The lowest band of an electron near a hard edge in a reversing magnetic field

H = −∂²/∂x² + (−i∂/∂y − A(x))² acts in the continuum half-plane, with ψ = 0 at x = 0. The field B = A′ is −1 for 0 < x < 2, 0 for 2 < x < 3 and 1 for x > 3, and A(0) = 0. Enclose E, the bottom of the spectrum.

Bounds are rounded outwards (lower ones down, upper ones up), and the least values of G and the parabolas' minima are rounded down. Gaps come from the printed numbers.

Here A = −x, −2 and x − 5 in turn. For ψ = e^(iky)f(x), the potential for f is (A − k)², with lowest level E(k). The commutator of the two velocities gives H ≥ B ≥ −1. Keeping some kinetic energy, H ≥ −0.91∂²/∂x² + 0.3B, a potential with steps −0.3, 0 and 0.3 whose spectrum starts above 0.239.

From above, take f = 5x − x² on 0 < x < 5, and 0 elsewhere.
x | ∫f² | ∫f′² | ∫Af² | ∫A²f²
0 to 2 | 496/15 | 62/3 | −140/3 | 1504/21
2 to 3 | 1141/30 | 1/3 | −1141/15 | 2282/15
3 to 5 | 496/15 | 62/3 | −140/3 | 1504/21
The best k is ⟨A⟩ ≈ −1.62624, with energy 0.4000 + 2.8356 − 2.6447, so E ≤ 0.591.

At k = −1.7, for any continuous F, expanding ∫(f′ + Ff)² ≥ 0 bounds E(k) by the least of G = F′ − F² + (A + 1.7)².
x | F | G | least
0 to 0.25 | −2 + 1.56x | 0.45 + 2.84x − 1.4336x² | 0.450
0.25 to 0.5 | −1.85 + 0.96x | 0.4275 + 0.152x + 0.0784x² | 0.470
0.5 to 0.75 | −1.81 + 0.88x | 0.4939 − 0.2144x + 0.2256x² | 0.443
0.75 to 1 | −1.81 + 0.88x | 0.4939 − 0.2144x + 0.2256x² | 0.460
1 to 1.25 | −1.77 + 0.84x | 0.5971 − 0.4264x + 0.2944x² | 0.465
1.25 to 1.5 | −1.67 + 0.76x | 0.8611 − 0.8616x + 0.4224x² | 0.444
1.5 to 1.75 | −1.61 + 0.72x | 1.0179 − 1.0816x + 0.4816x² | 0.479
1.75 to 2 | −1.33 + 0.56x | 1.6811 − 1.9104x + 0.6864x² | 0.440
2 to 2.25 | −1.01 + 0.4x | −0.5301 + 0.808x − 0.16x² | 0.445
2.25 to 2.5 | −1.01 + 0.4x | −0.5301 + 0.808x − 0.16x² | 0.477
2.5 to 2.75 | −0.91 + 0.36x | −0.3781 + 0.6552x − 0.1296x² | 0.443
2.75 to 3 | −1.02 + 0.4x | −0.5504 + 0.816x − 0.16x² | 0.457
3 to 3.25 | −1.5 + 0.56x | 9.2 − 4.92x + 0.6864x² | 0.460
3.25 to 3.5 | −1.76 + 0.64x | 8.4324 − 4.3472x + 0.5904x² | 0.449
3.5 to 3.75 | −1.9 + 0.68x | 7.96 − 4.016x + 0.5376x² | 0.459
3.75 to 4 | −1.9 + 0.68x | 7.96 − 4.016x + 0.5376x² | 0.460
above 4 | −2.78 + 0.9x | 4.0616 − 1.596x + 0.19x² | 0.710
So E(−1.7) ≥ 0.440, against an uncertified estimate of 0.526.

Outside −4.5 ≤ k ≤ 2.5, |A − k| ≥ 2.5 for 0 ≤ x ≤ 3. Any zero of A − k then has 2.5 magnetic lengths of uniform field on each side. Cut out with Neumann ends, that oscillator starts above 0.98|B|, and the potential is higher everywhere else, so E(k) ≥ 0.98. In between, E(k) − k² is a minimum of functions linear in k, so it's concave and lies above its chords. Fine step potentials bound E(k) at each node:
k | E(k) ≥ | parabola below E back to the last node (rounded) | its minimum
−4.5 | 7.673 | – | –
−1.8 | 0.538 | k² + 3.6574k + 3.8813 | 0.537 at −1.83
−1.68 | 0.525 | k² + 3.3717k + 3.3670 | 0.524 at −1.69
−1.6 | 0.528 | k² + 3.3175k + 3.2760 | 0.524 at −1.659
−1.5 | 0.545 | k² + 3.2700k + 3.2000 | 0.528 at −1.6
−1 | 0.784 | k² + 2.9780k + 2.7620 | 0.544 at −1.49
−0.2 | 0.991 | k² + 1.4588k + 1.2428 | 0.710 at −0.73
0.7 | 0.999 | k² − 0.4911k + 0.8528 | 0.792 at 0.25
1.6 | 0.999 | k² − 2.3000k + 2.1190 | 0.796 at 1.15
2.5 | 0.999 | k² − 4.1000k + 4.9990 | 0.796 at 2.05
The weakest stretch, −1.68 to −1.6, gives E ≥ 0.524.

Finite elements at k = −1.668 give E ≤ 0.524946. Adding nodes where the bound is weakest, with each E(k) bounded to five places:
nodes | weakest k | lower | gap/max abs(B) | seconds
2 | −0.52 | −8.2 | 8.7 | 0.5
4 | −0.21 | 0.16 | 0.36 | 0.8
7 | −1.55 | 0.477 | 0.048 | 1
11 | −1.67 | 0.524891 | 5.5e-5 | 2
With 11 nodes, the parabolas stay above the unrounded upper bound outside [−1.68, −1.66], so any minimizing k lies there.

At k = −1.668, ⟨x⟩ ≈ 2.60, ⟨(A − k)²⟩ ≈ 0.181 and E″ ≈ 1.5, and the regions hold 0.2681, 0.3984 and 0.3335 of the state (uncertified). The band dips at least 0.475 below the bulk Landau level 1.